Bounds on ground-state correlations in the pair-hopping model on the square lattice with diagonal bonds at n = 1

Spin-½ electrons move on an infinite two-dimensional lattice. The bond vectors, in the lattice basis, are of two types:
  α (sides): (1,0), (0,1), with t = 1, W = 0.5
  β (diagonals): (1,1), (1,−1), with t = −0.2, W = 0.02
Each site has eight bonds.

  H = Σ_bonds [−t T_ij − W P_ij] + Σ_sites U d_i,

with T_ij = Σ_σ (c†_iσ c_jσ + h.c.), n_i = n_i↑ + n_i↓, d_i = n_i↑ n_i↓ and P_ij = c†_i↑ c†_i↓ c_j↓ c_j↑ + h.c. Here U = 4. There is n = 1 electron per site, and e is the ground-state energy per site. What can be proved about ⟨d(00)⟩ and ⟨S(01)·S(10)⟩, with S_i the spin at i, and about other local means, in any ground state averaged over the translations and point symmetries of H? Sites are named by position, so 10 is the site at (1,0).

Bounds and proved ranges are rounded outwards (lower ends down, upper ends up), and a tiny safety margin can shift even round values. Percentages and ratios come from the printed numbers.

Averaging also over spin rotations changes none of the means bounded here. The state's expectation values (moments) have the given density, and obey four more kinds of constraint. Minimizing and maximizing a mean over all symmetric moments that do so is a semidefinite program, whose dual certifies the range.

Positivity: ⟨O†O⟩ ≥ 0 for every O on one bond, and for all linear combinations of the following. Operators are taken from windows: those of radius 0 to 3, counted in bonds, around the sites 00 01 10 hold 3, 15, 35 and 63 sites. The largest supplies c_i; b_i. That of radius 0 supplies S_i; {n_i, n_i²}; c_i c_i; c†_i c_j; c_i c_j; ñ_i c_j; S_i c_j; c†_i c_j c_j; S_i S_j; S_i b_j. Here a pair i, j is a bond; ñ_i = n_i − 1; b_iσ = (2n_i,−σ − 1)c_iσ. Adjoints and all spin components are included. Positivity is also imposed for all O on the sites 00 01 10 11. These involve 817 moments and give e ≥ −1.056.

Energy: a ground state lies below every trial state. Uncorrelated sites, filled at random so as to minimize just the on-site terms, have energy 0. A Hartree–Fock state in a doubled cell (local spins up to 0.33, hardly any net spin) gives e ≤ −0.852. Separate strips holding 3/4 of the bonds, in matrix-product states of bond dimension 50, give e ≤ −0.782. So the moments' energy is held below −0.852.

Stationarity: ⟨[H, O]⟩ = 0 for every number-conserving O. A search among O of low degree gave no independent equations with no new moments.

Stability: the state is a ground state of H − μN for some chemical potential μ, so ⟨O†[H − μN, O]⟩ ≥ 0. This is imposed for linear combinations of one-site operators from the window of radius 0. Since μ is unknown, they have to conserve N. For Hermitian O it is the sum rule ⟨[O, [H, O]]⟩ ≥ 0, and with X_ij = Σ_σ (c†_iσ c_jσ + h.c.) n_i,−σ:
  O = n(00) gives 4⟨T(00,01)⟩ + 8⟨P(00,01)⟩ − 0.8⟨T(00,11)⟩ + 0.32⟨P(00,11)⟩ ≥ 0;
  O = d(00) gives 2⟨P(00,01)⟩ + 4⟨X(00,01)⟩ + 0.08⟨P(00,11)⟩ − 0.8⟨X(00,11)⟩ ≥ 0;
  O = Sᶻ(00) gives ⟨T(00,01)⟩ − 0.2⟨T(00,11)⟩ ≥ 0.

The table has the proved ranges as constraints are added, and then as some are weakened again.
constraints | ⟨d(00)⟩ | ⟨S(01)·S(10)⟩ | seconds
single bonds and energy | 0.004 to 0.483 | −0.744 to 0.248 | 0.1
positivity and energy | 0.046 to 0.249 | −0.420 to 0.202 | 14
+ stationarity | 0.046 to 0.249 | −0.420 to 0.202 | 11
+ stability | 0.046 to 0.249 | −0.420 to 0.202 | 10
no energy ceiling | 0.000 to 0.501 | −0.750 to 0.250 | 8
no energy ceiling and no stability | 0.000 to 0.501 | −0.750 to 0.250 | 6
For ⟨d(00)⟩, stationarity leaves the range as it is. With no ceiling it is 2.5 times as wide. For ⟨S(01)·S(10)⟩, stationarity leaves the range as it is. With no ceiling it is 1.6 times as wide.

With all constraints, the proved ranges are these, beside uncertified values.
mean | bonds apart | proved range | best trial state
⟨d(00)⟩ | 0 | 0.046 to 0.249 | 0.142
⟨T(01,10)⟩ | 1 | −0.349 to 0.195 | 0.000
⟨T(00,01)⟩ | 1 | 0.487 to 0.821 | 0.681
⟨S(01)·S(10)⟩ | 1 | −0.420 to 0.202 | 0.110
⟨S(00)·S(01)⟩ | 1 | −0.393 to 0.060 | −0.152
⟨n(00) n(01)⟩ | 1 | 0.750 to 1.094 | 0.942
⟨n(01) n(10)⟩ | 1 | 0.782 to 1.205 | 0.994
⟨P(00,01)⟩ | 1 | −0.029 to 0.253 | 0.058
⟨P(01,10)⟩ | 1 | −0.171 to 0.205 | −0.006

The sign of the spin correlation is left open for ⟨S(01)·S(10)⟩ and ⟨S(00)·S(01)⟩. The energy itself is known to 24% of the 0.852 gained over the uncorrelated sites: −1.056 ≤ e ≤ −0.852.